Gap at charge neutrality of a Dirac cone in a hexagonal superlattice with plane group p6mm

In the infinite plane, H = σ·p + U + mσz with p = −i∇ and

U = 0
m = 0.5 − 0.3 C₁ − 0.1 C₂
C₁ = cos x + cos y + cos(x − y)
C₂ = cos(3x − 2y) + cos(3x − y) + cos(2x − 3y) + cos(2x + y) + cos(x − 3y) + cos(x + 2y)

The coordinates are the phases of the reciprocal basis vectors b₁ and b₂, the second anticlockwise of the first, and energies are in units of ħ|b₁| times the cone's velocity. Reciprocal vectors G = (h, j) have integer entries, and |G|² = h² + hj + j². Number the bands in order as …, −1, 1, …, continuing from the bare cones. Bound Δ = min E₁(k) − max E₋₁(k).

Bounds, including those on ‖W‖ and |k| below, are rounded outwards (lower ones down, upper ones up). Percentages and bounds on Δ come from the printed numbers.

Subdivision and term-by-term estimates bound the two entries of W = U + mσz: −1 ≤ 0.5 − 0.3 C₁ − 0.1 C₂ ≤ 1.26 and −1.26 ≤ −0.5 + 0.3 C₁ + 0.1 C₂ ≤ 1. So ‖W‖ ≤ 1.26.

H has no lowest level, so a truncated matrix A gives no bound by itself. In the window |E| < 0.57, and for |k| ≤ 0.578, an omitted wave keeps a margin d = |G| − 0.578 − 1.26 − 0.57. If every d is positive, the omitted block of H − E has an inverse between ±1/d, even while W is being switched on. So by the Schur complement, with N states kept, bands −1 and 1 lie between levels N/2 and N/2 + 1 of A − R and the same levels of A + R, where R = Σ W|p⟩⟨p|W/d over the omitted states. A bound counts only if it falls inside the window. Where a coarse search puts the edges:

states | least d | E₋₁ at Γ, in A | certified | E₁ at Γ, in A | certified
14 | (√3 − 0.578) − 1.83 ≈ −0.68 | −0.3851 | no bound | 0.3851 | no bound
38 | (√7 − 0.578) − 1.83 ≈ 0.24 | −0.3922 | [−0.51, −0.24] | 0.3922 | [0.24, 0.51]
86 | (√13 − 0.578) − 1.83 ≈ 1.20 | −0.3937 | [−0.3955, −0.3919] | 0.3937 | [0.3919, 0.3955]
170 | (√25 − 0.578) − 1.83 ≈ 2.59 | −0.39390 | [−0.39392, −0.39387] | 0.39390 | [0.39387, 0.39392]

In A, E₋₁ is too high with 14, 38 or 86 states, and E₁ is too low with 14, 38 or 86 states. The lattice's symmetries, with the spin turned to match and time reversed for each reflection, leave 1/12 of the zone, a triangle with corners Γ = (0, 0), M = (1/2, 0) and K = (1/3, 1/3).

k | bare cones | E₋₁ | E₁
Γ | 0, 0 | [−0.394, −0.393] | [0.393, 0.394]
M | −0.50, 0.50 | [−0.481, −0.480] | [0.480, 0.481]
K | −0.58, 0.58 | [−0.493, −0.492] | [0.492, 0.493]

A is affine in k. On a triangle, the top Ritz value of A + R in the centre's states up to band −1 is convex, and so greatest at a corner. Six triangles give E₋₁ ≤ −0.389:

corners | top Ritz value there
Γ, (1/8, 0), (1/24, 1/24) | −0.389, −0.401, −0.397
(1/24, 1/24), (1/8, 0), (1/12, 1/12) | −0.396, −0.403, −0.406
(1/12, 1/12), (1/4, 0), (1/6, 1/6) | −0.402, −0.427, −0.438
(1/8, 0), (1/4, 0), (1/12, 1/12) | −0.402, −0.427, −0.404
(1/6, 1/6), M, K | −0.428, −0.462, −0.476
(1/4, 0), M, (1/6, 1/6) | −0.427, −0.465, −0.431

For E₁, add to A − R a large multiple of the projector on the centre's states up to band −1. By its rank, the least eigenvalue is still at most the level that bounds E₁. That is concave, and so least at a corner. Six triangles give E₁ ≥ 0.389:

corners | least eigenvalue there
Γ, (1/8, 0), (1/24, 1/24) | 0.389, 0.401, 0.397
(1/24, 1/24), (1/8, 0), (1/12, 1/12) | 0.396, 0.403, 0.406
(1/12, 1/12), (1/4, 0), (1/6, 1/6) | 0.402, 0.427, 0.438
(1/8, 0), (1/4, 0), (1/12, 1/12) | 0.402, 0.427, 0.404
(1/6, 1/6), M, K | 0.428, 0.462, 0.476
(1/4, 0), M, (1/6, 1/6) | 0.427, 0.465, 0.431

Conversely, E₋₁ ≥ −0.393917 at Γ and E₁ ≤ 0.393917 there too, so Δ ≤ 0.787834. The slack is the distance to that, as a share of its size. Now bisect the worst cell repeatedly, each half keeping its parent's bound if that is better.

triangles | max E₋₁ ≤ | min E₁ ≥ | Δ ≥ | slack | time
6 + 6 | −0.3898 | 0.3898 | 0.7796 | 1.0% | 0.6 s
24 + 24 | −0.393877 | 0.393877 | 0.787754 | 0.010% | 2.4 s

So 0.787754 ≤ Δ ≤ 0.787834. Discarding the cells whose bounds rule them out puts the maximum within 0.019 of Γ and the minimum within 0.019 of Γ, up to symmetry.